Magnetization curves of an Ising model on the centred rectangular lattice, with J₁, J₂, J₃ and J₄

The infinite centred rectangular lattice consists of the integer points (x, y) with x + y even, with metric R² = x² + 2y². Each site has a spin σ = ±1, and H = Σ J σᵢσⱼ, counting each pair once, with couplings labelled by symmetry class.

class | R² | example | pairs per site
1 | 3 | (0,0) to (1,1) | 2
2 | 4 | (0,0) to (2,0) | 1
3 | 8 | (0,0) to (0,2) | 1
4 | 11 | (0,0) to (3,1) | 2

Bound the least energy per site E₀ at each magnetization M from 0 to 1, for (J₁, J₂, J₃, J₄) = (10, 6, −1, −1), (8, −4, 3, 1), (20, 10, −5, 2), (3, 1, 2, 1), (8, 3, 2, −1), (6, 3, 3, 2), (4, 3, −2, 1) and (−3, 2, 1, 1).

With spatial averages M = ⟨σ⟩ and C = ⟨σᵢσⱼ⟩, the energy per site is E = 2J₁C₁ + J₂C₂ + J₃C₃ + 2J₄C₄. An inequality that holds in every state of a small cluster can be averaged over all the cluster's symmetry images. That makes it a linear constraint on these moments in any configuration, periodic or not. Below, a, b, c, … are the values on a cluster's sites, in order, and brackets give the classes of their pairs. Coexisting domains of two structures attain the chord between their points (M, E). Kanamori's method proves a chord to be E₀ by writing E minus the chord as a sum of nonnegative terms.

For (10, 6, −1, −1), E = 20C₁ + 6C₂ − C₃ − 2C₄. A search of periodic cells suggests these structures, with moments (M, C₁, C₂, C₃, C₄):
I: σ = −1 only where x ≡ 0 mod 2 (2-site cell); (0, −1, 1, 1, −1); E = −13
II: σ = −1 only where x ≡ 0 mod 3 (3-site cell); (1/3, −1/3, −1/3, 1, 1); E = −35/3
III: σ = +1 everywhere; (1, 1, 1, 1, 1); E = 23

On the pair a (0,0), b (1,1) [in class 1], L₁ = ⟨(1−a)(1−b)⟩ = 1 − 2M + C₁ ≥ 0.
On the triangle a (−2,0), b (0,0), c (1,1) [bc in class 1; ab in 2; ac in 4], ⟨(b+c−a)²⟩ = 3 + 2C₁ − 2C₂ − 2C₄ ≥ 1, as the sum is odd, so L₂ = 1 + C₁ − C₂ − C₄ ≥ 0.
On (0,0), (2,0), (1,1) [ac, bc in 1; ab in 2], (a+b+c)² ≥ 1 gives L₃ = 1 + 2C₁ + C₂ ≥ 0.
Chord I–II is exact, as E − (4M − 13) = 2L₁ + 2L₂ + 8L₃ + (1 − C₃) ≥ 0.
On (0,0), (2,0) [in class 2], L₄ = ⟨(1−a)(1−b)⟩ = 1 − 2M + C₂ ≥ 0.
Chord II–III is exact, as E − (52M − 29) = 20L₁ + 6L₄ + (1 − C₃) + 2(1 − C₄) ≥ 0.

So in a field, with energy E − hM, M = 0 for 0 < h < 4, M = 1/3 for 4 < h < 52 and M = 1 for h > 52. A linear program at fixed M also bounds E₀, starting from the range that the one-site moment leaves each term alone (Fréchet's inequalities). The table gives its bound at the M of I and II as larger clusters are admitted, and the worst gap there, relative to the 128/9 by which II beats a random arrangement with the same M, which has E = 23/9.

M | 0 | 1/3 | gap
each term alone (Fréchet) | −29 | −35/3 | 113%
plus L on ≤ 3 sites | −13 | −35/3 | 0

For (8, −4, 3, 1), E = 16C₁ − 4C₂ + 3C₃ + 2C₄. The candidates are:
I: M = 0, E = −19
IV: σ = −1 only where y ≡ 0 mod 3 (3-site cell); (1/3, −1/3, 1, −1/3, −1/3); E = −11
III: M = 1, E = 17

On (0,0), (3,1) [in class 4], L₅ = ⟨(1−a)(1−b)⟩ = 1 − 2M + C₄ ≥ 0.
On (0,0), (1,1), (0,2) [ab, bc in 1; ac in 3], (a+b+c)² ≥ 1 gives L₆ = 1 + 2C₁ + C₃ ≥ 0.
Chord I–IV is exact, as E − (24M − 19) = 10L₁ + 2L₅ + 3L₆ + 4(1 − C₂) ≥ 0.
On (0,0), (0,2) [in class 3], L₇ = ⟨(1−a)(1−b)⟩ = 1 − 2M + C₃ ≥ 0.
Chord IV–III is exact, as E − (42M − 25) = 16L₁ + 2L₅ + 3L₇ + 4(1 − C₂) ≥ 0.
So M = 0 for 0 < h < 24, M = 1/3 for 24 < h < 42 and M = 1 for h > 42. At M = 0 the linear program's bound, with Fréchet's inequalities always kept, drops from −19 to −25 without L₆. No other single L matters there.

For (20, 10, −5, 2), E = 40C₁ + 10C₂ − 5C₃ + 4C₄. The candidates are:
I: M = 0, E = −39
II: M = 1/3, E = −53/3
V: σ = −1 only where x ≡ 0 mod 4 (4-site cell); (1/2, 0, 0, 1, 0); E = −5
III: M = 1, E = 49

On the parallelogram a (0,0), b (2,0), c (−1,1), d (1,1) [ac, ad, bd in 1; ab, cd in 2; bc in 4], ⟨(a+b+c+d−1)²⟩ = 5 − 8M + 6C₁ + 4C₂ + 2C₄ ≥ 1, so L₈ = 2 − 4M + 3C₁ + 2C₂ + C₄ ≥ 0.
Chord I–II is exact, as E − (64M − 39) = 20L₁ + 2L₂ + 6L₈ + 5(1 − C₃) ≥ 0.
Chord II–V is exact, as E − (76M − 43) = 28L₁ + 2L₄ + 4L₈ + 5(1 − C₃) ≥ 0.
Chord V–III is exact, as E − (108M − 59) = 40L₁ + 10L₄ + 4L₅ + 5(1 − C₃) ≥ 0.
So M = 0 for 0 < h < 64, M = 1/3 for 64 < h < 76, M = 1/2 for 76 < h < 108 and M = 1 for h > 108.

For (3, 1, 2, 1), E = 6C₁ + C₂ + 2C₃ + 2C₄. The candidates are:
I: M = 0, E = −5
IV: M = 1/3, E = −7/3
VI: σ = −1 only at (0,0), with periods (2,2), (2,−2) (4-site cell); (1/2, 0, 0, 0, 0); E = 0
III: M = 1, E = 11

On a (0,0), b (1,1), c (3,1), d (0,2) [ab, bd in 1; bc in 2; ad in 3; ac, cd in 4], ⟨(a+b+c+d−1)²⟩ = 5 − 8M + 4C₁ + 2C₂ + 2C₃ + 4C₄ ≥ 1, so L₉ = 2 − 4M + 2C₁ + C₂ + C₃ + 2C₄ ≥ 0.
Chord I–IV is exact, as E − (8M − 5) = 2L₁ + L₆ + L₉ ≥ 0.
Chord IV–VI is exact, as E − (14M − 7) = 4L₁ + L₇ + L₉ ≥ 0.
Chord VI–III is exact, as E − (22M − 11) = 6L₁ + L₄ + 2L₅ + 2L₇ ≥ 0.
So M = 0 for 0 < h < 8, M = 1/3 for 8 < h < 14, M = 1/2 for 14 < h < 22 and M = 1 for h > 22. At M = 0 the linear program's bound drops from −5 to −17/3 without L₆. No other single L matters there.

For (8, 3, 2, −1), E = 16C₁ + 3C₂ + 2C₃ − 2C₄. The candidates are:
I: M = 0, E = −9
II: M = 1/3, E = −19/3
VII: σ = −1 only where 3x − y ≡ 0 mod 8 (4-site cell); (1/2, 0, 0, 0, 1/2); E = −1
III: M = 1, E = 19

On the rhombus a (1,−1), b (0,0), c (2,0), d (1,1) [ab, ac, bd, cd in 1; bc in 2; ad in 3], ⟨(a+b+c+d−1)²⟩ = 5 − 8M + 8C₁ + 2C₂ + 2C₃ ≥ 1, so L₁₀ = 2 − 4M + 4C₁ + C₂ + C₃ ≥ 0.
Chord I–II is exact, as E − (8M − 9) = 2L₂ + 3L₃ + 2L₁₀ ≥ 0.
On (0,0), (3,1), (0,2) [ac in 3; ab, bc in 4], (a−b+c)² ≥ 1 gives L₁₁ = 1 + C₃ − 2C₄ ≥ 0.
Chord II–VII is exact, as E − (32M − 17) = 12L₁ + 2L₄ + L₁₀ + L₁₁ ≥ 0.
Chord VII–III is exact, as E − (40M − 21) = 16L₁ + 3L₄ + L₇ + L₁₁ ≥ 0.
So M = 0 for 0 < h < 8, M = 1/3 for 8 < h < 32, M = 1/2 for 32 < h < 40 and M = 1 for h > 40. At M = 0 the linear program's bound drops from −9 to −13 without L₂ and −57/5 without L₃. No other single L matters there.

For (6, 3, 3, 2), E = 12C₁ + 3C₂ + 3C₃ + 4C₄. The candidates are:
I: M = 0, E = −10
VI: M = 1/2, E = 0
III: M = 1, E = 22

Chord I–VI is exact, as E − (20M − 10) = 4L₁ + 2L₉ + L₁₀ ≥ 0.
Chord VI–III is exact, as E − (44M − 22) = 12L₁ + 3L₄ + 4L₅ + 3L₇ ≥ 0.
So M = 0 for 0 < h < 20, M = 1/2 for 20 < h < 44 and M = 1 for h > 44.

For (4, 3, −2, 1), E = 8C₁ + 3C₂ − 2C₃ + 2C₄. The candidates are:
I: M = 0, E = −9
V: M = 1/2, E = −2
III: M = 1, E = 11

Chord I–V is exact, as E − (14M − 9) = (7/2)L₁ + (1/2)L₅ + (3/2)L₈ + 2(1 − C₃) ≥ 0.
Chord V–III is exact, as E − (26M − 15) = 8L₁ + 3L₄ + 2L₅ + 2(1 − C₃) ≥ 0.
So M = 0 for 0 < h < 14, M = 1/2 for 14 < h < 26 and M = 1 for h > 26.

For (−3, 2, 1, 1), E = −6C₁ + 2C₂ + C₃ + 2C₄. The candidates are:
VIII: σ = −1 only where x − y ≡ 0, 2 mod 8 (4-site cell); (0, 1/2, 0, 0, −1/2); E = −4
IX: σ = −1 only where x − y ≡ 0 mod 3 (3-site cell); (1/3, 1/3, −1/3, −1/3, −1/3); E = −11/3
III: M = 1, E = −1

On the sites of L₃, (a+b−c)² ≥ 1 gives L₁₂ = 1 − 2C₁ + C₂ ≥ 0.
On the sites of L₁₁, (a+b+c)² ≥ 1 gives L₁₃ = 1 + C₃ + 2C₄ ≥ 0.
On the sites of L₉, ⟨(a−b+c+d−1)²⟩ = 5 − 4M − 4C₁ − 2C₂ + 2C₃ + 4C₄ ≥ 1, so L₁₄ = 2 − 2M − 2C₁ − C₂ + C₃ + 2C₄ ≥ 0.
Chord VIII–IX is exact, as E − (M − 4) = (5/2)L₁₂ + (1/2)L₁₃ + (1/2)L₁₄ ≥ 0.
Chord IX–III is exact, as E − (4M − 5) = L₄ + 2L₁₂ + L₁₄ ≥ 0.
So M = 0 for 0 < h < 1, M = 1/3 for 1 < h < 4 and M = 1 for h > 4. At M = 0 the linear program's bound drops from −4 to −9 without L₁₂, −9/2 without L₁₃ and −5 without L₁₄. No other single L matters there.

The searches whose results were kept took 0.02 s, with candidate clusters and inequalities already listed.